Weighted clusters for the SU(3) Heisenberg model on a five-coordinated hexagonal net, J = (0.4, 1, 0.2)

SU(3) spins, each with three colours, sit on an infinite five-coordinated hexagonal net. Its 3D cell has six sites (A1 to A6), and A1(1,1,0) is A1 shifted by (1,1,0) cells. Each cell's 15 bonds form three symmetry classes:
class 1, J₁ = 0.4: A1–A1(1,1,0), A2–A2(1,1,0), A3–A3(0,1,0), A4–A4(0,1,0), A5–A5(1,0,0), A6–A6(1,0,0) (making chains)
class 2, J₂ = 1: A1–A2, A1–A2(−1,−1,0), A3–A4, A3–A4(0,1,0), A5–A6, A5–A6(1,0,0) (making chains)
class 3, J₃ = 0.2: A1–A6(0,0,1), A2–A3, A4–A5 (making dimers)
H = Σ J Pᵢⱼ counts each bond once. Pᵢⱼ swaps two sites' colours. Bound the ground-state energy per site, e.

Bounds are rounded outwards (lower ones down, upper ones up). Unless stated otherwise, gaps and percentages come from the printed numbers.

Let p₁, p₂, p₃ be the means of ⟨P⟩ over each class. Then e = 0.4 p₁ + p₂ + 0.1 p₃. The contents of Young diagrams with at most three rows show 2p₂ + p₃ ≥ −2 on a three-arm star (A1, A2, A6(0,0,1), A2(−1,−1,0)) and p₁ + 2p₂ ≥ −2 on a three-arm star (A1, A2, A1(1,1,0), A2(−1,−1,0)). Multiplying by 0.1 and 0.4 and summing gives e ≥ −1.0000.

Any state bounds e from above. These repeat a unit along the given cell vectors, perhaps with commuting or disjoint gates on top, so that interval arithmetic can evaluate them on the infinite lattice.
optimized unit | repeated by | e ≤
18 unentangled spins | (1,2,0) (1,−1,0) (0,0,1) | 10⁻⁶
three 6-site clusters | (1,2,0) (1,1,−1) (1,−1,0) | −0.6071
three 6-site clusters joined by three 3-site gates | (1,2,0) (1,−1,0) (0,0,1) | −0.6254

For Anderson's cluster bound, spread one cell's total couplings, 2.4 for p₁, 6 for p₂ and 0.6 for p₃, over the matching terms in a cluster, to make an operator W. Averaged over its symmetry copies, ⟨W⟩ = 6e in the ground state, so e ≥ λ/6 for its lowest eigenvalue λ. The weights can be tuned, and other terms added with weights that cancel over equivalent places, since neither changes that average. These are five of 38 clusters tried with tuned weights, each the best trade-off of bound and simplicity in its size range, except II, picked as a weaker contrast:
I, A1 with its five neighbours: A1, A6(0,0,1), A2, A2(−1,−1,0), A1(1,1,0), A1(−1,−1,0)
II, a class-3 bond with four of its eight neighbours: A1, A6(0,0,1), A2, A5(0,0,1), A2(−1,−1,0), A5(−1,0,1)
III, A1 with its five neighbours and two further sites: A1, A6(0,0,1), A2, A2(−1,−1,0), A1(1,1,0), A1(−1,−1,0), A2(1,1,0), A2(−2,−2,0)
IV, A1 with four of its five neighbours and four further sites: A1, A2, A2(−1,−1,0), A1(1,1,0), A1(−1,−1,0), A2(1,1,0), A2(−2,−2,0), A3, A3(−1,−1,0)
V, A1 with four of its five neighbours and six further sites: A1, A2, A2(−1,−1,0), A1(1,1,0), A1(−1,−1,0), A2(1,1,0), A2(−2,−2,0), A1(2,2,0), A1(−2,−2,0), A3, A3(−1,−1,0)

The table has certified lower bounds on e, with the number of free weights in brackets. The gap is from a row's best bound to the best trial state's energy, relative to 1.1254, that state's depth below the infinite-temperature energy 0.5.
cluster | sites | bonds by class | equal weights | tuned weights | added pair terms | added three-site terms | gap | seconds
I | 6 | 3+4+1 | −0.8337 | −0.7951 (2) | none free | −0.7945 (4) | 15% | 0.3
II | 6 | 2+4+1 | −1.3729 | none free | none free | none free | 66% | <0.1
III | 8 | 5+6+1 | −0.8592 | −0.7619 (4) | −0.7597 (6) | −0.7500 (16) | 11% | 1
IV | 9 | 5+6+2 | −0.7919 | −0.7461 (4) | −0.7408 (8) | −0.7363 (22) | 9.9% | 2
V | 11 | 7+8+2 | −0.8197 | −0.7312 (6) | −0.7268 (15) | not run | 9.0% | 11
On V, tuned weights close 46% of the gap from −0.8197 and added pair terms 2.3%.

Number the sites of V from 1 to 11. Each row's terms share its weight evenly.
for | terms | equal weight | mean in a ground state of that W | tuned weight
p₁ | 1–4, 1–5 | 24/35 | 0.172 | 0.8
p₁ | 2–3 | 12/35 | −0.400 | 0.6
p₁ | 2–6, 3–7 | 24/35 | 0.210 | 0.7
p₁ | 4–8, 5–9 | 24/35 | −0.773 | 0.3
p₂ | 1–2, 1–3 | 1.5 | −0.818 | 2.7
p₂ | 2–4, 3–5 | 1.5 | −0.222 | 2.2
p₂ | 4–6, 5–7 | 1.5 | −0.915 | 0.9
p₂ | 6–8, 7–9 | 1.5 | −0.951 | 0.2
p₃ | 2–10, 3–11 | 0.6 | −0.257 | 0.6
Equal weights let p₂ be −0.951 on 6–8 but −0.222 on the equivalent 2–4. Tuning gives these two terms the weights 0.10 and 1.1, and both means become −0.702 in a mixture of the tuned W's lowest states. For the Young diagrams [4,4,3], [5,3,3], [5,4,2], [6,3,2], [7,2,2], W's lowest levels are −4.3878, −4.3711, −4.2935, −4.2608, −4.1366, and no other sector goes below the least of them. With these rounded weights, interval Cholesky factorization proves W ≥ −4.3878, so e ≥ −0.7313. The table's −0.7312 comes from a separate certificate, with the weights tuned to seven decimals.

That optimum still tells apart operators that the lattice makes equivalent. Added terms equalize the sets (a), (b) and (c) in turn, each the best of up to four tried, using four of the nine further free weights.
set | added terms | mean just before its turn | weight
(a) | P on 4–11, 5–10 | 0.162 | 0.07
(a) | P on 8–10, 9–11 | −0.214 | −0.07
(b) | P on 1–10, 1–11 | 0.324 | −0.06
(b) | P on 4–10, 5–11 | 0.477 | 0.06
(c) | P on 1–8, 1–9 | 0.097 | −0.29
(c) | P on 2–7, 3–6 | 0.123 | 0.34
(c) | P on 4–5 | 0.103 | −0.05
The nine earlier weights are now 0.42, 0.6, 1.06, 0.32, 2.75, 2.16, 0.86, 0.23, 0.6. With this rounding, W ≥ −4.3625, so e ≥ −0.7271, a gain of 0.0042. With unrounded weights, the three steps bring 58%, 25% and 17% of the gain. The table's −0.7268 comes from a separate certificate, with all 15 free weights tuned to seven decimals.

The best lower bound is the table's entry for V with added pair terms, whose certificate isn't printed. So −0.7268 ≤ e ≤ −0.6254, which is 0.6254 to 0.7268 below the unentangled state's 0.
uncertified mean | optimum of cluster V | best trial state | difference × coefficient in e
p₁ | −0.0814 | 0.0007 | 0.0328
p₂ | −0.7038 | −0.6552 | 0.0486
p₃ | 0.0960 | 0.2945 | 0.0199
The last column adds up to 0.1013, which differs from cluster V's gap of 0.1014 owing to rounding.

Retuning cluster IV, without added terms, at other values of J₃ gives these bounds, beside its uncertified means:
J₃ | e ≥ | p₁ | p₂ | p₃
−0.4 | −0.8972 | −0.13 | −0.69 | 0.77
−0.2 | −0.8233 | −0.12 | −0.71 | 0.69
0 | −0.7654 | −0.11 | −0.72 | 0.36
0.4 | −0.7507 | −0.09 | −0.68 | −0.14
0.6 | −0.7727 | −0.07 | −0.66 | −0.30
1 | −0.8633 | 0.07 | −0.58 | −0.61
Used as a trial state at another J₃, the original ground state has energy e + (0.5 p₃)(J₃ − 0.2), which can't be below that row's bound. Since e ≤ −0.6254, J₃ = 1 gives p₃ ≥ (−0.8633 + 0.6254)/0.4 ≥ −0.595 and J₃ = −0.4 gives p₃ ≤ (−0.8972 + 0.6254)/(−0.3) ≤ 0.906.